Lower bounds from spin-reflection positivity for a 12-site piece of the triangular lattice in the attractive Hubbard model

The sites, with one orbital each, lie on a triangular grid:

   1   2
 3   4
       5   6   7   8
     9  10  11  12

The 19 nearest-neighbour bonds are 1–2, 3–4–5–6–7–8, 9–10–11–12, 1–3, 1–4, 2–4, 5–9, 5–10, 6–10, 6–11, 7–11, 7–12 and 8–12. The Hamiltonian is H = −t Σ hᵢⱼ + U Σ nᵢ↑nᵢ↓, where hᵢⱼ = Σσ (c†ᵢσ cⱼσ + h.c.) hops along a bond. Here t = 1 and U = −8, so energies are in units of t.

E(N) is the lowest energy of this finite lattice model with N electrons. We certify E(12) and its even neighbours.

Bounds are rounded outwards (lower ones down, upper ones up), unless marked ≈. Differences and percentages come from the printed numbers, and errors marked < are rounded up.

Every multiplet of 12 electrons has a state with six of each spin. Its amplitudes form a 924×924 matrix W, indexed by the up and down occupations a and b. H acts as L(W) = TW + WT + D∘W, where T is the one-body operator for six spinless fermions, ∘ multiplies entries and D(a, b) = −8a·b. So D is minus a Gram matrix.

Replacing a Hermitian W by |W| can't raise that term and changes no other, so some lowest state has W₀ ⪰ 0 (Lieb). If W ≻ 0 and L(W) ⪰ eW, then E(12) tr(W₀W) = tr(W₀L(W)) ≥ e tr(W₀W). This matrix form of Barta's bound needs only 924×924 factorizations for 853,776 amplitudes. The one-electron levels are −3.528, −2.697, −2.048, −0.469, 0, 0.161, 0.648, 1, 1.300, 1.576, 1.922 and 2.134. W = 1 has L(W) = 2T − 48, so the lowest six give e ≈ 2×(−8.581) − 48 = −65.162. The best determinant found gives −51.79730 and a converged Lanczos vector −53.40977. Errors below are measured from the latter, as shares of the correlation energy between the two, 1.61247.

The matrix exp(−βT) is a number-projected BCS state, and multiplying its entries by exp(−gD), a Gutzwiller factor, keeps it positive. With tr W² = 1 and δ = 10⁻⁷ added to the diagonal, the largest e and the Rayleigh quotient bracket E(12) (a dash is below −200):

β | g = 0 | g = 0.05 | g = 0.1 | g = 0.2 | g = 0.3
0.1 | [−59.5, −51.2] | [−61.1, −50.3] | [−62.3, −49.6] | [−64, −48.7] | [−65, −48.3]
0.2 | [−55.5, −52.64] | [−57.9, −51.9] | [−59.9, −50.9] | [−62.5, −49.5] | [−64, −48.7]
0.3 | [−71, −52.68] | [−55.5, −52.72] | [−57.8, −51.9] | [−61.3, −50.1] | [−63.3, −49.0]
0.5 | [−143, −51.0] | [−62.6, −52.87] | [−55.0, −52.89] | [−59.5, −51.0] | [−62.3, −49.5]
1 | [–, −47.0] | [−87, −51.1] | [−59.6, −52.93] | [−57.3, −52.0] | [−60.8, −50.1]
2 | [–, −43.8] | [−105, −48.9] | [−70, −51.8] | [−60.2, −52.2] | [−60.8, −50.5]

The best lower bound here, at β = 0.5 and g = 0.1, errs by 99%, and the best upper bound, at β = 1 and g = 0.1, by 30%. Lanczos vectors grown from W = 1 needn't be positive, so δ is tuned for their lower bounds.

steps | least eigenvalue of W | δ | E(12) ≥ | error | E(12) ≤ | error
4 | −0.004 | 0.03 | −56.35 | 182% | −52.843 | 35%
8 | −0.008 | 0.03 | −56.82 | 211% | −53.208 | 13%
12 | −0.008 | 0.1 | −59.86 | 400% | −53.327 | 5.1%
16 | −0.01 | 0.1 | −60.87 | 463% | −53.385 | 1.5%
24 | −0.001 | 0.01 | −59.87 | 401% | −53.4086 | 0.073%
32 | −2×10⁻⁴ | 0.001 | −56.33 | 181% | −53.40971 | 0.0037%
48 | −5×10⁻⁶ | 10⁻⁴ | −54.54 | 70% | −53.40977 | <0.0007%

After 159 Lanczos steps, W's eigenvalues begin 0.391, 0.258, 0.220, 0.192 and 0.180. With δ = 10⁻¹⁰ it proves −53.40978 ≤ E(12) ≤ −53.40977, in 18 s. Other sectors go the same way.

N | size of W | free electrons | E(N) ≥ | E(N) ≤ | E(N) − E(N − 2)
6 | 220 | −16.546 | −29.2952 | −29.2951 | –
8 | 495 | −17.484 | −37.5806 | −37.5805 | [−8.2855, −8.2853]
10 | 792 | −17.484 | −45.6110 | −45.6109 | [−8.0305, −8.0303]
12 | 924 | −17.162 | −53.4098 | −53.4097 | [−7.7989, −7.7987]
14 | 792 | −15.866 | −60.9471 | −60.9470 | [−7.5374, −7.5372]
16 | 495 | −13.866 | −68.2826 | −68.2825 | [−7.3356, −7.3354]

So at N = 12 the next pair costs 0.2613 to 0.2617 more than the last, against 0.974 for free electrons.